Traces of powers of H for a cluster–Ising model on a triangle

Each site has a spin ½ with Pauli matrices X, Y, Z, and a string is a product of these. From symmetries and four moments of the spectrum, bound the lowest eigenvalue E₀ of
  (a) H = −X₁Z₂Z₃ − Z₁X₂Z₃ − Z₁Z₂X₃ − 2Z₁Z₂ − 2Z₁Z₃ − 4Z₂Z₃
  (b) H = −4X₁Z₂Z₃ − 4Z₁X₂Z₃ − Z₁Z₂X₃ + 3X₁X₂ + 4X₁X₃ + 4X₂X₃
  (c) H = −2X₁Z₂Z₃ − 2Z₁X₂Z₃ − 2Z₁Z₂X₃ − Z₁Z₂ − Z₁Z₃ − Z₂Z₃

Bounds are rounded outwards (lower ones down, upper ones up). Percentages come from the rounded numbers as printed.

(a) Let τ be the trace divided by 8, which picks out the constant term. Then τ(H) = 0 and τ(H²) = 1 + 1 + 1 + 4 + 4 + 16 = 27. The commuting pairs give
  2(−X₁Z₂Z₃)(−Z₁X₂Z₃) = 2Y₁Y₂
  2(−X₁Z₂Z₃)(−Z₁Z₂X₃) = 2Y₁Y₃
  2(−X₁Z₂Z₃)(−4Z₂Z₃) = 8X₁
  2(−Z₁X₂Z₃)(−Z₁Z₂X₃) = 2Y₂Y₃
  2(−Z₁X₂Z₃)(−2Z₁Z₃) = 4X₂
  2(−Z₁Z₂X₃)(−2Z₁Z₂) = 4X₃
  2(−2Z₁Z₂)(−2Z₁Z₃) = 8Z₂Z₃
  2(−2Z₁Z₂)(−4Z₂Z₃) = 16Z₁Z₃
  2(−2Z₁Z₃)(−4Z₂Z₃) = 16Z₁Z₂
so H² = 27 + 2Y₁Y₂ + 2Y₁Y₃ + 8X₁ + 2Y₂Y₃ + 4X₂ + 4X₃ + 8Z₂Z₃ + 16Z₁Z₃ + 16Z₁Z₂. Pairing equal strings, τ(H³) = −2·16 − 2·16 − 4·8 = −96 and τ(H⁴) = 27² + 2² + 2² + 8² + 2² + 4² + 4² + 8² + 16² + 16² = 1413.

By Samuelson's inequality, a value taken by a fraction w of a list is within √(variance·(1/w − 1)) of its mean. With w = 1/8, E₀ ≥ −√(27·7) = −3√21 ≥ −13.7478.

The same inequality holds for the spectrum of H². For H², the variance is τ(H⁴) − τ(H²)². Here the mean is 27 and the variance is 1413 − 729 = 684. So E₀² ≤ 27 + √(684·7) = 27 + 6√133, and E₀ ≥ −9.808.

The best mixed state proportional to (H − b)² has as its energy the lower root of τ(H²)x² − τ(H³)x − τ(H²)². From 27x² + 96x − 729 = 0, E₀ ≤ −7.2696. To do better, take the state (unnormalized, with Z = 1 on ↑):
  7|↑↑↑⟩ + |↑↑↓⟩ + |↑↓↑⟩ − |↑↓↓⟩ + |↓↑↑⟩ − |↓↑↓⟩ − |↓↓↑⟩ − 6|↓↓↓⟩ on sites 1, 2 and 3, with ⟨Z₁Z₂⟩ = ⟨Z₁Z₃⟩ = ⟨Z₂Z₃⟩ = 83/91, ⟨X₁Z₂Z₃⟩ = ⟨Z₁X₂Z₃⟩ = ⟨Z₁Z₂X₃⟩ = 30/91
This gives ⟨H⟩ = −30/91 − 30/91 − 30/91 − 2·(83/91) − 2·(83/91) − 4·(83/91) = −58/7 ≤ −8.2857.

Hence −9.808 ≤ E₀ ≤ −8.2857, a gap of 18% of the trial energy's depth below the spectrum's mean (at 0). Numerically (uncertified) E₀ ≈ −8.3456, so the lower bound has 96% of the slack.

(b) Here τ(H²) = 16 + 16 + 1 + 9 + 16 + 16 = 74. The commuting pairs give
  2(−4X₁Z₂Z₃)(−4Z₁X₂Z₃) = 32Y₁Y₂
  2(−4X₁Z₂Z₃)(−Z₁Z₂X₃) = 8Y₁Y₃
  2(−4X₁Z₂Z₃)(4X₂X₃) = 32X₁Y₂Y₃
  2(−4Z₁X₂Z₃)(−Z₁Z₂X₃) = 8Y₂Y₃
  2(−4Z₁X₂Z₃)(4X₁X₃) = 32Y₁X₂Y₃
  2(−Z₁Z₂X₃)(3X₁X₂) = 6Y₁Y₂X₃
  2(3X₁X₂)(4X₁X₃) = 24X₂X₃
  2(3X₁X₂)(4X₂X₃) = 24X₁X₃
  2(4X₁X₃)(4X₂X₃) = 32X₁X₂
so H² = 74 + 32Y₁Y₂ + 8Y₁Y₃ + 32X₁Y₂Y₃ + 8Y₂Y₃ + 32Y₁X₂Y₃ + 6Y₁Y₂X₃ + 24X₂X₃ + 24X₁X₃ + 32X₁X₂. Pairing equal strings, τ(H³) = 3·32 + 4·24 + 4·24 = 288 and τ(H⁴) = 74² + 32² + 8² + 32² + 8² + 32² + 6² + 24² + 24² + 32² = 10888.

With w = 1/8, E₀ ≥ −√(74·7) = −√518 ≥ −22.7597.

The same inequality holds for the spectrum of (H − 9/2)². For (H − a)², the mean is τ(H²) + a² and the variance is τ(H⁴) − τ(H²)² − 4aτ(H³) + 4a²τ(H²). Here the mean is 74 + 81/4 = 377/4 and the variance is 10888 − 5476 − 5184 + 5994 = 6222. So (E₀ − 9/2)² ≤ 377/4 + √(6222·7) = 377/4 + √43554, and E₀ ≥ −12.9054.

From 74x² − 288x − 5476 = 0, E₀ ≤ −6.8737. To do better, take the state:
  5|↑↑↑⟩ + 2|↑↑↓⟩ + 3|↑↓↑⟩ − 3|↑↓↓⟩ + 3|↓↑↑⟩ − 3|↓↑↓⟩ − 2|↓↓↑⟩ − 5|↓↓↓⟩ on sites 1, 2 and 3, with ⟨X₁X₂⟩ = −2/47, ⟨X₁X₃⟩ = ⟨X₂X₃⟩ = −18/47, ⟨X₁Z₂Z₃⟩ = ⟨Z₁X₂Z₃⟩ = 42/47, ⟨Z₁Z₂X₃⟩ = 38/47
This gives ⟨H⟩ = −4·(42/47) − 4·(42/47) − 38/47 + 3·(−2/47) + 4·(−18/47) + 4·(−18/47) = −524/47 ≤ −11.1489.

Hence −12.9054 ≤ E₀ ≤ −11.1489, a gap of 16% of the trial energy's depth below the spectrum's mean (at 0). Numerically E₀ ≈ −11.1601, so the lower bound has over 99% of the slack.

(c) Here τ(H²) = 4 + 4 + 4 + 1 + 1 + 1 = 15. The commuting pairs give
  2(−2X₁Z₂Z₃)(−2Z₁X₂Z₃) = 8Y₁Y₂
  2(−2X₁Z₂Z₃)(−2Z₁Z₂X₃) = 8Y₁Y₃
  2(−2X₁Z₂Z₃)(−Z₂Z₃) = 4X₁
  2(−2Z₁X₂Z₃)(−2Z₁Z₂X₃) = 8Y₂Y₃
  2(−2Z₁X₂Z₃)(−Z₁Z₃) = 4X₂
  2(−2Z₁Z₂X₃)(−Z₁Z₂) = 4X₃
  2(−Z₁Z₂)(−Z₁Z₃) = 2Z₂Z₃
  2(−Z₁Z₂)(−Z₂Z₃) = 2Z₁Z₃
  2(−Z₁Z₃)(−Z₂Z₃) = 2Z₁Z₂
so H² = 15 + 8Y₁Y₂ + 8Y₁Y₃ + 4X₁ + 8Y₂Y₃ + 4X₂ + 4X₃ + 2Z₂Z₃ + 2Z₁Z₃ + 2Z₁Z₂. Pairing equal strings, τ(H³) = −2 − 2 − 2 = −6 and τ(H⁴) = 15² + 8² + 8² + 4² + 8² + 4² + 4² + 2² + 2² + 2² = 477.

With w = 1/8, E₀ ≥ −√(15·7) = −√105 ≥ −10.2470.

The same inequality holds for the spectrum of (H − 3/2)². Here the mean is 15 + 9/4 = 69/4 and the variance is 477 − 225 + 36 + 135 = 423. So (E₀ − 3/2)² ≤ 69/4 + √(423·7) = 69/4 + 3√329, and E₀ ≥ −6.9656.

From 15x² + 6x − 225 = 0, E₀ ≤ −1/5 − 2√94/5 ≤ −4.0781. To do better, take the state:
  5|↑↑↑⟩ + 3|↑↑↓⟩ + 3|↑↓↑⟩ − 3|↑↓↓⟩ + 3|↓↑↑⟩ − 3|↓↑↓⟩ − 3|↓↓↑⟩ − 5|↓↓↓⟩ on sites 1, 2 and 3, with ⟨Z₁Z₂⟩ = ⟨Z₁Z₃⟩ = ⟨Z₂Z₃⟩ = 4/13, ⟨X₁Z₂Z₃⟩ = ⟨Z₁X₂Z₃⟩ = ⟨Z₁Z₂X₃⟩ = 12/13
This gives ⟨H⟩ = −2·(12/13) − 2·(12/13) − 2·(12/13) − 4/13 − 4/13 − 4/13 = −84/13 ≤ −6.4615.

Hence −6.9656 ≤ E₀ ≤ −6.4615, a gap of 7.8% of the trial energy's depth below the spectrum's mean (at 0). Numerically E₀ ≈ −6.4641, so the lower bound has over 99% of the slack.